Order of two Bloch levels at Γ in a tetragonal lattice with space group P4̄2₁c

A particle in the infinite continuum has H = −∇² + V, with

V = −C₁ + 0.8 C₂ + 0.8 C₃
C₁ = cos x cos z + cos y cos z
C₂ = cos x sin 2z − cos y sin 2z
C₃ = sin 2x sin y − sin x sin 2y

The coordinates are the phases bᵢ·r of the cell's reciprocal basis, so ∇² = ∂x² + ∂y² + 0.75∂z², with energies in units of ħ²b₁²/2m. Reciprocal vectors G = (h, j, l) have integer entries, and |G|² = h² + j² + 0.75l².

At Bloch vector k = (0, 0, 0), sector A is even under (x, y, z) → (−x + π, y + π, −z + π), and odd under (−y + π, −x + π, z + π). Sector B is odd under (−y + π, −x + π, z + π) and (−x + π, y + π, −z + π). Bound their lowest levels, E_A and E_B, and Δ = E_B − E_A.

Bounds are rounded outwards (lower ones down, upper ones up). Percentages, and bounds on Δ for this V, come from the printed numbers.

Term by term V ≥ −(1×2 + 0.8×2 + 0.8×2) = −5.2, and subdividing the cell proves V ≥ v = −2.35.

Sector A has symmetrized waves of kinetic energy 0.75, 1.75, 2.75, …, of which 15 are needed.

function | kinetic energy t | mean square
f₁ = sin z | 0.75 | 1/2
f₂ = cos x cos z − cos y cos z | 1.75 | 1/2
f₃ = sin x sin y cos z | 2.75 | 1/8
f₄ = cos x cos y sin z | 2.75 | 1/8
f₅ = cos 2x − cos 2y | 4 | 1
f₆ = cos x sin 2z + cos y sin 2z | 4 | 1/2
f₇ = cos 2x sin z + cos 2y sin z | 4.75 | 1/2
f₈ = sin 2x sin y sin z − sin x sin 2y sin z | 5.75 | 1/4
f₉ = sin 3z | 6.75 | 1/2
f₁₀ = cos 2x cos 2z − cos 2y cos 2z | 7 | 1/2
f₁₁ = cos x cos 3z − cos y cos 3z | 7.75 | 1/2
f₁₂ = sin 2x sin 2y cos z | 8.75 | 1/8
f₁₃ = cos x cos y sin 3z | 8.75 | 1/8
f₁₄ = sin 3x sin y cos z + sin x sin 3y cos z | 10.75 | 1/4
f₁₅ = cos 2x sin 3z + cos 2y sin 3z | 10.75 | 1/2

C₁f₁ = (1/2) f₆
C₂f₁ = (1/2) f₂ − (1/2) f₁₁
C₃f₁ = f₈
Vf₁ = 0.4 f₂ − 0.5 f₆ + 0.8 f₈ − 0.4 f₁₁
C₁f₂ = (1/4) f₅ + (1/4) f₁₀
C₂f₂ = (1/2) f₁ − f₄ + (1/4) f₇ + (1/2) f₉ − f₁₃ + (1/4) f₁₅
C₃f₂ = f₃ − f₁₂ + (1/2) f₁₄
Vf₂ = 0.4 f₁ + 0.8 f₃ − 0.8 f₄ − 0.25 f₅ + 0.2 f₇ + 0.4 f₉ − 0.25 f₁₀ − 0.8 f₁₂ − 0.8 f₁₃ + 0.4 f₁₄ + 0.2 f₁₅

So f₁ has energy θ = 0.75, and squared couplings (after normalization) w₂ = 0.4² = 0.16, w₆ = 0.5² = 0.25, w₈ = 0.8²/2 = 0.32 and w₁₁ = 0.4² = 0.16. Orthogonal to f₁ and f₂, H ≥ t + v ≥ 2.75 − 2.35 = 0.4. So E = 0.08 is a lower bound if the Schur complement of H − E on f₁ and f₂ is nonnegative. Each other function lowers that by at most the product of its couplings over t + v − E, which leaves 1/2 × [[a, b], [b, c]], with
a = 0.67 − 0.25/1.57 − 0.32/3.32 − 0.16/5.32 ≥ 0.384
c = 1.67 − 0.32/0.32 − 0.125/1.57 − 0.04/2.32 − 0.16/4.32 − 0.0625/4.57 − 0.32/6.32 − 0.12/8.32 ≥ 0.457
b = 0.4
As a > 0 and ac ≥ b², E_A ≥ 0.08. From above, f₁ + u f₂ has energy (0.75 + 0.8 u + 1.75 u²)/(1 + u²), and u = −0.35 gives E_A ≤ 0.61.

Sector B starts at t = 0.75, 1, 1.75, …, of which ten are needed.

function | t | mean square
g₁ = cos z | 0.75 | 1/2
g₂ = cos x + cos y | 1 | 1
g₃ = cos x sin z − cos y sin z | 1.75 | 1/2
g₄ = cos x cos y cos z | 2.75 | 1/8
g₅ = cos x cos 2z + cos y cos 2z | 4 | 1/2
g₆ = cos 2x cos z + cos 2y cos z | 4.75 | 1/2
g₇ = sin 2x sin y cos z − sin x sin 2y cos z | 5.75 | 1/4
g₈ = cos 2x sin 2z − cos 2y sin 2z | 7 | 1/2
g₉ = cos x sin 3z − cos y sin 3z | 7.75 | 1/2
g₁₀ = sin 3x sin y − sin x sin 3y | 10 | 1/2

C₁g₁ = (1/2) g₂ + (1/2) g₅
C₂g₁ = (1/2) g₃ + (1/2) g₉
C₃g₁ = g₇
Vg₁ = −0.5 g₂ + 0.4 g₃ − 0.5 g₅ + 0.8 g₇ + 0.4 g₉
C₁g₂ = g₁ + 2 g₄ + (1/2) g₆
C₂g₂ = (1/2) g₈
C₃g₂ = (1/2) g₁₀
Vg₂ = −g₁ − 2 g₄ − 0.5 g₆ + 0.4 g₈ + 0.4 g₁₀

Here θ = 0.75, and w₂ = 0.5²×2 = 0.5, w₃ = 0.4² = 0.16, w₅ = 0.5² = 0.25, w₇ = 0.8²/2 = 0.32 and w₉ = 0.4² = 0.16. Keeping g₁ and g₂, with E = −0.78 below 1.75 − 2.35:
a = 1.53 − 0.16/0.18 − 0.25/2.43 − 0.32/4.18 − 0.16/6.18 ≥ 0.435
c = 3.56 − 1/1.18 − 0.25/3.18 − 0.16/5.43 − 0.16/8.43 ≥ 2.585
b = −1
As a > 0 and ac ≥ b², E_B ≥ −0.78. From above, g₁ + u g₂ has energy (0.75 − 2 u + 2 u²)/(1 + 2 u²), and u = 0.59 gives E_B ≤ 0.16.

So far −1.39 ≤ Δ ≤ 0.08, which leaves the order open. Now let P project on a sector's n functions of least kinetic energy, listed above or not. Ritz's upper bound ignores the rest. Schur's lower bound keeps the couplings to them, but lowers V to −2.35 among them. Aronszajn's lowers W = V + 2.35 ≥ 0 to WP(PWP)⁻¹PW, and also bounds the second level, which Temple's inequality needs.

sector | n | Ritz (upper) | Schur | Aronszajn | Temple | (upper − best lower)/splitting | time
A | 1 | 0.75 | −0.73 | −0.65 | no bound | 279% | 4 ms
A | 4 | 0.60 | 0.28 | 0.32 | −0.69 | 56% | 5 ms
A | 10 | 0.469 | 0.414 | 0.418 | 0.195 | 10% | 14 ms
A | 24 | 0.4331 | 0.4313 | 0.4313 | 0.4139 | 0.36% | 7 ms
A | 55 | 0.431659 | 0.431582 | 0.431584 | 0.430311 | 0.015% | 13 ms
A | 123 | 0.43159117 | 0.43159103 | 0.43159103 | 0.43158657 | 2.8×10⁻⁵% | 36 ms
B | 1 | 0.75 | −1.60 | −1.38 | no bound | 425% | 5 ms
B | 3 | 0.10 | −0.34 | −0.24 | −4.46 | 68% | 3 ms
B | 7 | −0.022 | −0.095 | −0.090 | −0.337 | 14% | 5 ms
B | 19 | −0.0652 | −0.0715 | −0.0712 | −0.1135 | 1.2% | 6 ms
B | 43 | −0.07000 | −0.07014 | −0.07014 | −0.07214 | 0.028% | 10 ms
B | 95 | −0.0701206 | −0.0701219 | −0.0701218 | −0.0701507 | 0.00024% | 24 ms

Hence −0.50171297 ≤ Δ ≤ −0.50171163, and B is lower. Among all the levels at this k (uncertified), E_A is band 3 and E_B is band 2.

First-order perturbation theory gives Δ = 0, missing the splitting. Second order gives 0.75 − 0.16/1 − 0.25/3.25 − 0.32/5 − 0.16/7 ≈ 0.4262 for A, which is provably too low, by about 1.1% of |Δ|. For B it gives 0.75 − 0.5/0.25 − 0.16/1 − 0.25/3.25 − 0.32/5 − 0.16/7 ≈ −1.5738, which is provably too low, by about 300% of |Δ|.

By Hellmann–Feynman, ⟨C⟩ is a level's slope in that term's amplitude. Every term has mean 0 in f₁ and g₁. The means in the converged states are uncertified, and the last column is proved.

term | mean in state A | in state B | Δ without the term
C₁ | 0.13 | 0.92 | [−0.000001, 0.000001]
C₂ | −0.43 | −0.13 | [−0.632, −0.631]
C₃ | −0.18 | −0.08 | [−0.545, −0.544]